Closed-form bounds for a benzenoid C₂₈H₁₆ hydrocarbon of seven rings in the Hubbard model

The molecule is C₂₈H₁₆, with the SMILES c1ccc2c(c1)ccc1c2ccc2cc3ccc4cccc5ccc(c21)c3c45. Its 28 carbons, numbered in that order, have one π orbital each, and the 34 bonds are 1–2–3–4–5–6, 7–8–…–26, 27–28, 1–6, 4–10, 5–7, 9–26, 13–26, 15–27, 18–28, 22–28 and 25–27. The Hamiltonian is H = −t Σ hᵢⱼ + U Σ nᵢ↑nᵢ↓, where hᵢⱼ = Σσ (c†ᵢσ cⱼσ + h.c.) hops along a bond. Here t = 1 and U = 8, so energies are in units of t.

We bracket E₀, the lowest energy of this finite lattice model with 28 π electrons, from the bond graph and its spectrum. Working figures are rounded, while bounds come from interval arithmetic.

Bounds are rounded outwards (lower ones down, upper ones up), and working figures to the nearest. Gaps and percentages come from the printed bounds.

The graph is bipartite, with the 14 atoms 1, 3, 5, 8, 10, 12, 14, 16, 18, 20, 22, 24, 26 and 27 on one sublattice and 14 on the other, so by Lieb's theorem the ground state has spin 0. Its adjacency matrix A has no zero eigenvalues, and the eigenvalues are ±x, where y = x² solves y¹⁴ − 34y¹³ + 509y¹² − … + 576 = 0. So x = 2.6090, 2.4133, 2.1253, 1.8408, 1.7480, 1.5568, 1.3884, 1.3066, 1.0950, 1 (twice), 0.8151, 0.5858 and 0.3774. Dropping the repulsion gives E₀ ≥ −2Σx ≥ −39.724.

Langer and Mattis's bound splits H − 56 by spin, into two copies of Tσ + 2Σsᵢ(nᵢσ − ½), where Tσ is one spin's hopping and sᵢ = 2nᵢ,−σ − 1 = ±1 is conserved. With s the diagonal matrix of those signs, each is at least −½tr√(A² + 4 − 2(As + sA)). Changing sign on one sublattice reverses only the last term, so by concavity it can be dropped:
E₀ ≥ 56 − tr√(A² + 4) ≈ 56 − 2(3.2874 + 3.1343 + 2.9184 + 2.7182 + 2.6562 + 2.5345 + 2.4347 + 2.3890 + 2.2801 + 2×2.2361 + 2.1597 + 2.0840 + 2.0353) = −14.2080, and the certified bound is E₀ ≥ −14.209.

Counting closed walks avoids the eigenvalues. From tr A² = 68, Jensen's inequality gives E₀ ≥ 56 − 28√(17/7 + 4) ≥ −14.993. The graph has 34 bonds, 52 two-bond paths, 81 three-bond paths, 12 three-armed stars and seven 6-cycles, so tr A⁴ = 2×34 + 4×52 = 276 and tr A⁶ = 2×34 + 12×52 + 6×81 + 12×12 + 12×7 = 1406. The Gauss rule with these moments of y = x² has nodes at the roots of 388y² − 2575y + 2429, 1.1387 and 5.4979, with weights 19.7148 and 8.2852. It can only overestimate √(y + 4), whose fourth derivative is negative, so E₀ ≥ −14.225, which recovers 98% of the 0.784 that Jensen lost.

For upper bounds, let the two spins fill the negative levels of −A with opposite staggered potentials ±Δ. At Δ = 3.7, with ω = √(x² + Δ²), each eigenvalue ±x contributes −x²/ω to the hopping energy and Δ/ω to the total staggered moment.

x | eigenvalues | ω | x²/ω | Δ/ω
2.6090 | 2 | 4.5273 | 1.5035 | 0.8173
2.4133 | 2 | 4.4175 | 1.3184 | 0.8376
2.1253 | 2 | 4.2670 | 1.0586 | 0.8671
1.8408 | 2 | 4.1326 | 0.8200 | 0.8953
1.7480 | 2 | 4.0921 | 0.7467 | 0.9042
1.5568 | 2 | 4.0142 | 0.6038 | 0.9217
1.3884 | 2 | 3.9519 | 0.4878 | 0.9363
1.3066 | 2 | 3.9239 | 0.4351 | 0.9429
1.0950 | 2 | 3.8586 | 0.3107 | 0.9589
1.0000 | 4 | 3.8328 | 0.2609 | 0.9654
0.8151 | 2 | 3.7887 | 0.1754 | 0.9766
0.5858 | 2 | 3.7461 | 0.0916 | 0.9877
0.3774 | 2 | 3.7192 | 0.0383 | 0.9948

The hopping energy is −16.2234, and the moment per atom is m = 0.92651. Each atom's double occupancy is (1 − mᵢ²)/4, and uneven moments only lower the total, so this spin-density wave's repulsion is at most 56(1 − m²) ≈ 7.9284, and E₀ ≤ −8.294. A self-consistent unrestricted determinant reaches −8.305, with |n↑ − n↓| = 0.94 (1, 2, 3, 6, 7, 8, 11, 12, 14, 16, 17, 19, 20, 21, 23, 24) and 0.91 (4, 5, 9, 10, 13, 15, 18, 22, 25, 26, 27, 28) on the atoms in brackets.

A product of singlets puts the six-electron ground state on the hexagons {1, 2, 3, 4, 5, 6}, {9, 10, 11, 12, 13, 26} and {18, 19, 20, 21, 22, 28} (at most −2.0481 each) and the two-electron one on 7–8, 14–15, 16–17, 23–24 and 25–27 (4 − √20 = −0.4721 each). The other 11 bonds average to zero, so E₀ ≤ −8.504.

With the product of singlets, −14.209 ≤ E₀ ≤ −8.504, a gap of 67% of that state's binding energy from separate atoms. Redoing the closed-form constructions at other U, with Δ retuned (to 0, the free determinant, for U ≤ 2), gives:

U | E₀ ≥ | ≤ spin-density wave | ≤ product of singlets | gap to the best of these
0.5 | −36.425 | −36.223 | −30.653 | 0.56%
1 | −33.512 | −32.723 | −27.611 | 2.4%
2 | −28.666 | −25.723 | −22.408 | 11%
4 | −21.801 | −15.559 | −15.148 | 40%
16 | −8.032 | −4.223 | −4.411 | 82%